Sums of squares for the gap of a qutrit chain with a matrix-product ground state

On an infinite chain with the states |0⟩, |1⟩, |2⟩, Ω has amplitudes ⋯A(s₁)A(s₂)⋯, where
A(0) = [[0,1], [1,1]]
A(1) = [[0,0], [1,1]]
A(2) = [[2,0], [0,0]]
In H = Σhᵢ, each h projects 2 adjacent sites on the kernel of their density matrix in Ω. Bound the bulk gap Δ.

All bounds are rounded outwards (lower ones down, upper ones up). The percentage width comes from the printed bounds, as does the percentage after “at least”, which is rounded down.

The entries of A(s₁)A(s₂) give the 2-site states that occur in Ω:
(1,1): |00⟩ + |01⟩ + 4|22⟩
(1,2): |00⟩ + |01⟩ + 2|20⟩
(2,1): |00⟩ + |01⟩ + 2|02⟩ + |10⟩ + |11⟩ + 2|12⟩
(2,2): 2|00⟩ + |01⟩ + 2|10⟩ + |11⟩
They span 4 of 9 dimensions. Products of length 2 span all 2×2 matrices and 3 sites have exactly 4 zero-energy states. So on any longer stretch those differ only by their end indices, and Ω is the infinite chain's only one. The range of h, split into the parts P that it does not mix, is the orthogonal complement, spanned by these orthogonal vectors (squared norms in brackets):
P₁: φ₁ = |21⟩ (1)
P₂: φ₂ = |02⟩ − |12⟩ (2); φ₃ = |00⟩ − |01⟩ − |10⟩ + |11⟩ (4); φ₄ = 2|00⟩ + 2|01⟩ − 2|10⟩ − 2|11⟩ − 2|20⟩ − |22⟩ (21); φ₅ = 47|00⟩ − 79|01⟩ + 21|02⟩ + 37|10⟩ − 89|11⟩ + 21|12⟩ + 16|20⟩ + 8|22⟩ (18942)

The transfer map E(X) = ΣA(s)XA(s)ᵀ is [[4,0,0,1], [0,0,1,1], [0,1,0,1], [2,2,2,2]] on X₁₁,X₁₂,X₂₁,X₂₂. From (x + 1)(x − 5)(x² − 2x − 2) = 0 its top eigenvalue is λ = 5, with left eigenvector L = [[4,1], [1,2]] and right R = [[4,1], [1,4]]. The next in modulus is 2.73, so the correlation length is 1.65.

Upper bound. Superpose, with phases zˣ = e^(ikx), the states in which site x has B in place of A, where B(0) = e₁₁ + e₂₂, B(1) = e₂₂, B(2) = −3e₁₁ + e₁₂ in matrix units eᵢⱼ. A term of H feels only the copies with B under it, and each φ contributes:
φ | N = ⟨φ|BA + zAB⟩ | tr(N†LNR)/‖φ‖²
φ₁ | e₁₁ + e₁₂ | 40
φ₂ | 2e₁₁ | 32
φ₃ | e₁₂ | 4
φ₄ | (4+2z)e₁₁ + (6+2z)e₁₂ | 1184/21 + (800/21) cos k
φ₅ | (10−16z)e₁₁ + (15−16z)e₁₂ + (−84−42z)e₂₁ + (−84−42z)e₂₂ | 92740/9471 + (70750/9471) cos k
The sum 64120/451 + (20550/451) cos k, over λ²tr(LR) = 650, is the energy per site: 0.2888 at k = 0. Less their component −11/26 along Ω, copies 0,1,2,3 sites apart overlap by 763/676, 0.764, 0.413, 0.227, and the Fourier sum of all overlaps is the squared norm per site, 4.482. So Δ ≤ 0.0645. The single mode Σₓe^(ikx)(Oₓ − ⟨O⟩)Ω with O = |2⟩⟨2| and k = 0 gives 0.147. Optimizing B on 1, 2, 3, 4, 5 sites (8, 24, 72, 216, 648 parameters, 2 s) gives Δ ≤ 0.06340, 0.06329, 0.06327, 0.06326, 0.06326 at k = 0.

Lower bounds. Let εₘ be the least nonzero level of m consecutive terms with open ends. Terms more than 1 apart commute, so their products are ≥ 0, and ‖h‖ ≤ 1. Squaring the block and adding its translates, as Knabe did, then gives Δ ≥ (mεₘ − 1)/(m − 1), which no length below makes positive. More flexibly, a semidefinite program makes Σᵢⱼhᵢhⱼ/(m − |i − j|) − γΣhᵢ/m + Y⊗1 − 1⊗Y ≥ 0 on the block, where Y acts on the excited states of m − 1 terms, within each class of strings that they connect. Over all translates Y cancels and only distant products are missing, so H² ≥ γH and Δ ≥ γ.
m | largest matrix | εₘ ≥ | unknowns in Y | γ | seconds
2 | 27 | 0.0707 | 11 | 0.0573 | 0.02
3 | 81 | 0.0722 | 276 | 0.0616 | 0.1
4 | 243 | 0.0700 | 3003 | 0.06261 | 8

What mattered at m = 3. Each version of that inequality is limited by a worst block state (uncertified), whose products at distance 0, 1, … add up to about the best γ, in units of its energy. With Y = 0 it has 23, 50, 27% of its energy on successive terms, whereas Y forces equal shares.
version | % of its energy in the leading parts of h | products by distance | γ
Y = 0 | P₂: 86, P₁: 14 | 1.000, −1.392, ≈0 | none
no products beyond distance 1 | P₂: 66, P₁: 34 | 1.0000, −0.9391 | 0.0608
full | P₂: 67, P₁: 33 | 1.0000, −0.9386, 0.0002 | 0.0616
The best trial state puts 32, 68% of its energy in P₁, P₂.

So 0.06261 ≤ Δ ≤ 0.06326, a width of 1.0% of the upper bound. The level ε₄ exceeds Δ by at least 10%. A ring of 9 sites has gap 0.06326 (uncertified).